A two-dimensional donor in a magnetic field, with a flux line: moment bounds

In effective atomic units H = ½(p + A)² − 1/r in the continuum plane, with A_φ = 5r + (1/3)/r and no spin. Enclose E, the lowest level that goes as e^(imφ) with m = −3 and vanishes at the origin.

Bounds are rounded outwards (lower ones down, upper ones up). Gaps and percentages come from the printed numbers.

The radial potential is (32/9)/r² − 1/r − 40/3 + 12.5r². Without the charge, the lowest radial function is g = r^(8/3) exp(−2.5r²), at 5. Write E = 5 − b. Then b > 0, and dropping the r² term gives b ≤ 19909/1083.

The true radial function ψ is positive, so μⱼ = ∫rʲgψ dr are moments of a positive measure. Testing the equation against rʲg gives (b + 5j)μⱼ₊₁ = μⱼ + ½j(j + 16/3)μⱼ₋₁. From μ₀ = 1,
  μ₁ = 1/b
  μ₂ = (μ₁ + (19/6)μ₀)/(b + 5) = (6 + 19b)/[6b(5 + b)]
  μ₃ = (μ₂ + (22/3)μ₁)/(b + 10) = (226 + 63b)/[6b(5 + b)(10 + b)]
  μ₄ = (μ₃ + (25/2)μ₂)/(b + 15) = (1952 + 5026b + 475b²)/[12b(5 + b)(10 + b)(15 + b)]
  μ₅ = (μ₄ + (56/3)μ₃)/(b + 20) = (385536 + 146230b + 8481b²)/[36b(5 + b)(10 + b)(15 + b)(20 + b)]
  μ₆ = (μ₅ + (155/6)μ₄)/(b + 25) = (6822272 + 16175620b + 2268492b² + 73625b³)/[72b(5 + b)(10 + b)(15 + b)(20 + b)(25 + b)]

So every Hankel determinant of the moments is positive. Each is cleared of positive factors here, and solved within the interval left so far.
  μ₀μ₂ − μ₁²: −30 + 19b² > 0, so b ≥ 1.2565.
  μ₁μ₃ − μ₂²: 6420 + 930b − 3460b² − 361b³ > 0, so b ≤ 1.3954.
  3×3, from μ₀ to μ₄: 1548000 − 2439000b − 3187500b² + 1039200b³ + 1293130b⁴ + 218297b⁵ + 10108b⁶ > 0, so b ≥ 1.3181.
  3×3, from μ₁ to μ₅: 36478548000 + 23628852000b − 14193079800b² − 12378945000b³ − 3846956540b⁴ − 550009078b⁵ − 35645795b⁶ − 840408b⁷ > 0, so b ≤ 1.3232.

To illustrate, take b a little off the final result. At b = 1.31, μ₁ to μ₄ are 0.763359, 0.622825, 0.550026 and 0.511057, and the matrix from μ₀ has pivots 1.00, 0.0401 and −0.016. At b = 1.33, μ₁ to μ₅ are 0.751880, 0.619044, 0.541291, 0.507002 and 0.497473, and the matrix from μ₁ has pivots 0.752, 0.0316 and −0.011. So both are excluded.

Exact root isolation continues this, with abs(b) taken at the last upper bound:
last moment | degree in b | b ≥ | b ≤ | gap/abs(b) | seconds
μ₂ | 2 | 1 | 19 | 14 | <0.001
μ₃ | 3 | 1.25 | 1.40 | 0.11 | <0.001
μ₄ | 6 | 1.318 | 1.396 | 0.059 | 0.002
μ₅ | 7 | 1.3181 | 1.3232 | 0.0039 | 0.002
μ₆ | 12 | 1.3206 | 1.3232 | 0.0020 | 0.006
μ₇ | 14 | 1.32069 | 1.32093 | 1.8e-4 | 0.009
μ₈ | 20 | 1.32082 | 1.32093 | 8.3e-5 | 0.01
μ₉ | 22 | 1.320823 | 1.320836 | 9.8e-6 | 0.01
μ₁₀ | 30 | 1.3208305 | 1.3208358 | 4.0e-6 | 0.03
μ₁₁ | 33 | 1.32083058 | 1.32083126 | 5.1e-7 | 0.05
So 3.67916874 ≤ E ≤ 3.67916942. First-order theory gives b ≈ √5·Γ(19/6)/Γ(11/3) ≈ 1.3069, which understates the binding by 1.1%.